A donor in a parabolic dot

The confinement has ω_x = 0.5, ω_y = 1 and ω_z = 2. In effective atomic units and without spin, H = ½p² + 0.125x² + ½y² + 2z² − 1/r. Enclose E, the lowest level with odd parity under x → −x, even parity under y → −y and even parity under z → −z, in the 3D continuum.

Bounds, including intermediate ones, are rounded outwards (lower ones down, upper ones up). Gaps and percentages come from the printed numbers.

Expanded, H = H₀ − 1/r with H₀ = ½p² + 0.125x² + ½y² + 2z². Its normal modes have Ω = 0.5 along x, with one quantum of 0.5 for the odd parity; Ω = 1 along y; Ω = 2 along z. So its spectrum in the sector starts at E₀ = 2.25.

Dropping the harmonic terms leaves the Coulomb level n = 2, so E ≥ −1/8. Giving 0.15p² to the attraction puts its level n = 2 at −0.125/0.3. Then H₀ − 0.15p² starts at 2.25·√0.7 ≥ 1.8824. Together, E ≥ 1.4657. From above, the trial function r e^(−λr) with nℓ, abs(m) = 2p, 1 has ⟨H⟩ = 0.5λ² − 0.5λ + 4.3125/λ², and λ = 1.9 gives E ≤ 2.0496.

To prove E ≥ ε, show that H − ε has no negative eigenvalue. For a share t of the kinetic energy, write H − ε = [t(p² + λ²)/2 − 1/r] + W. The bracket is diagonal in the Sturmians, which are Coulomb functions with the common exponent λ and ⟨1/r⟩ = 1. Its entries are tλn − 1, with n = radial nodes + ℓ + 1, so only the first few are negative. If W ≥ 0, then W ≥ WP(PWP)⁻¹PW for any projector P (Aronszajn), and with P on a few Sturmians that leaves a finite matrix. For one function φ, with w = ⟨s, Wφ⟩ on each Sturmian s, the determinant changes sign, so that one negative eigenvalue is lifted, if ⟨φ, Wφ⟩ + Σw²/(tλn − 1) < 0. Sturmians left out of a table have w = 0.

Take t = 0.198, λ = 2.2 and ε = 1.533. Then H₀ − 0.099p² starts at 2.25·√0.802 ≥ 2.0149. That is at least ε + tλ²/2 = 2.01216, so W ≥ 0. For the single Sturmian φ with nℓ, abs(m) = 2p, 1,
  Wφ = [3.5288/r − 3.953 + 0.125x² + ½y² + 2z²]φ.
The table has each operator's element between s and φ at λ = 1. By scaling, w is their sum with the weights −3.953/2.2 ≈ −1.7968, 0.125/2.2³ ≈ 0.011739, 0.5/2.2³ ≈ 0.046957 and 2/2.2³ ≈ 0.18783, plus 3.5288 for s = φ.
s (nℓ, abs(m)) | overlap | x² | y² | z² | w | tλn − 1 | w²/(tλn − 1)
2p, 1 | 2 | 9 | 3 | 3 | 0.7452 | −0.1288 | −4.312
3p, 1 | −1 | −27/2 | −9/2 | −9/2 | 0.5818 | 0.3068 | 1.103
4p, 1 | 0 | 27√10/10 | 9√10/10 | 9√10/10 | 0.7684 | 0.7424 | 0.7953
4f, 3 | 0 | 6 | −6 | 0 | −0.2113 | 0.7424 | 0.06014
4f, 1 | 0 | −6√15/5 | −2√15/5 | 8√15/5 | 1.037 | 0.7424 | 1.449
5p, 1 | 0 | −9√5/10 | −3√5/10 | −3√5/10 | −0.1811 | 1.178 | 0.02784
5f, 3 | 0 | −3√2/2 | 3√2/2 | 0 | 0.07471 | 1.178 | 0.0047
5f, 1 | 0 | 3√30/10 | √30/10 | −2√30/5 | −0.3665 | 1.178 | 0.1140
The last column and ⟨φ, Wφ⟩ = 0.7452 add up to −0.013 < 0. That lifts the bracket's only negative entry, so E ≥ 1.533.

A mixture φ = Σ c·s does better, at t = 0.16, λ = 2.5 and ε = 1.554. Then H₀ − 0.08p² starts at 2.25·√0.84 ≥ 2.0621. That covers ε + tλ²/2 = 2.054. With ⟨X⟩ for ⟨s, Xφ⟩ at λ = 2.5,
  w = ⟨s, Wφ⟩ = 2.1·n·c − 4.679⟨1⟩ + 0.125⟨x²⟩ + 0.5⟨y²⟩ + 2⟨z²⟩.
s (nℓ, abs(m)) | c | ⟨1⟩ | ⟨x²⟩ | ⟨y²⟩ | ⟨z²⟩ | w | tλn − 1 | w²/(tλn − 1)
2p, 1 | 15 | 13.60 | 11.85 | 3.949 | 3.453 | 9.727 | −0.2 | −473.1
3p, 1 | −4 | −10.1675 | −20.1874 | −6.72913 | −5.48978 | 5.506 | 0.2 | 151.6
4p, 1 | −1 | 0.92982 | 14.306 | 4.7687 | 3.2010 | −2.176 | 0.6 | 7.892
4f, 3 | 0 | 0 | 8.881 | −8.881 | 0 | −3.330 | 0.6 | 18.48
4f, 1 | −1 | −1.600 | −8.800 | −2.933 | 5.973 | 8.466 | 0.6 | 119.5
5p, 1 | 0 | 0.8485 | −2.670 | −0.8900 | 0.2185 | −4.312 | 1 | 18.59
5f, 3 | 0 | 0 | −4.002 | 4.002 | 0 | 1.501 | 1 | 2.253
5f, 1 | 0 | 0.5657 | 5.137 | 1.712 | −0.7395 | −2.628 | 1 | 6.906
6p, 1 | 0 | 0 | −1.618 | −0.5394 | −0.9584 | −2.389 | 1.4 | 4.077
6f, 3 | 0 | 0 | −0.4216 | 0.4216 | 0 | 0.1581 | 1.4 | 0.018
6f, 1 | 0 | 0 | −0.6334 | −0.2111 | −2.035 | −4.255 | 1.4 | 12.93
6h, 3 | 0 | 0 | −1.1085 | 1.1085 | 0 | 0.4157 | 1.4 | 0.12
6h, 1 | 0 | 0 | 1.539 | 0.5131 | −2.053 | −3.657 | 1.4 | 9.553
7p, 1 | 0 | 0 | 0.6418 | 0.2139 | 0.2802 | 0.7476 | 1.8 | 0.31
7f, 3 | 0 | 0 | 0.4536 | −0.4536 | 0 | −0.1701 | 1.8 | 0.016
7f, 1 | 0 | 0 | −0.1761 | −0.05869 | 0.7606 | 1.470 | 1.8 | 1.201
7h, 3 | 0 | 0 | 0.3200 | −0.3200 | 0 | −0.1200 | 1.8 | 0.0080
7h, 1 | 0 | 0 | −0.4444 | −0.1481 | 0.5925 | 1.055 | 1.8 | 0.62
Here Σ cw = 117.6 and the last column sums to −119.0. Their total is negative, so E ≥ 1.554.

Now P takes all Sturmians with n ≤ N. The upper bound is Rayleigh–Ritz's in the same shells, with its own λ, and both are checked in interval arithmetic.
N | functions | λ | t | lower | upper | gap/binding | seconds, given λ
2 | 1 | 2.2 | 0.198 | 1.534 | 2.05 | 0.76 | 0.01
3 | 2 | 1.8 | 0.249 | 1.546 | 1.91 | 0.53 | 0.01
4 | 5 | 2.5 | 0.1604 | 1.5594 | 1.650 | 0.13 | 0.01
6 | 14 | 3 | 0.1207 | 1.5661 | 1.583 | 0.025 | 0.02
8 | 30 | 3 | 0.1204 | 1.56840 | 1.5705 | 0.0031 | 0.03
11 | 70 | 3 | 0.1203 | 1.568762 | 1.56899 | 3.3e-4 | 0.07
15 | 168 | 5 | 0.04994 | 1.5688361 | 1.5688417 | 8.2e-6 | 0.3
21 | 440 | 5 | 0.049 | 1.568838914 | 1.568839007 | 1.4e-7 | 0.4
The binding energy obeys 0.681160993 ≤ E₀ − E ≤ 0.681161086, and relative gaps use its lower end. The earlier lower bounds fall short of the best upper one by 249% (free atom), 15% (shared kinetic energy), 5.3% (one-function projection) and 2.2% (mixture). For a host like ZnSe (mass 0.16, permittivity 9) the energy unit is 53.8 meV, so this level lies about 36.6 meV below E₀.

Keeping only the lowest angular momenta, at N = 11 and the same λ, with t searched afresh:
max ℓ | its weight in ψ at N = 21 (uncertified) | lower | upper
1 | 0.8940 | 1.547 | 1.87
3 | 0.0956 | 1.5662 | 1.616
5 | 0.0094 | 1.56840 | 1.5760
7 | 9.4e-4 | 1.56871 | 1.56983

The best Ritz function's moments (uncertified), with the first trial's in brackets, are ⟨1/r⟩ ≈ 0.738 (0.950), ⟨x²⟩ ≈ 2.17 (1.25), ⟨y²⟩ ≈ 0.439 (0.416) and ⟨z²⟩ ≈ 0.239 (0.416).

Other levels, bounded the same way:
sector | level | lower | upper | level − E ≥ | ≤
even in x, even in y, even in z | 1 | 0.41344 | 0.41347 | −1.15540 | −1.15536
even in x, even in y, odd in z | 1 | 2.86314 | 2.86315 | 1.29430 | 1.29432
odd in x, even in y, odd in z | 1 | 3.65960 | 3.65962 | 2.09076 | 2.09079

The sector's lowest level of H + gz² is concave in g, and its slope is the mean ⟨z²⟩. So the chords between lower bounds at ±g and E ≤ 1.568839007 enclose that mean.
g | lower at g | lower at −g | mean ≥ | ≤
0.04 | 1.578347763 | 1.559240572 | 0.2377 | 0.2400
0.004 | 1.569793783 | 1.567883149 | 0.23869 | 0.23897
0.0004 | 1.568934441 | 1.568743377 | 0.23858 | 0.23908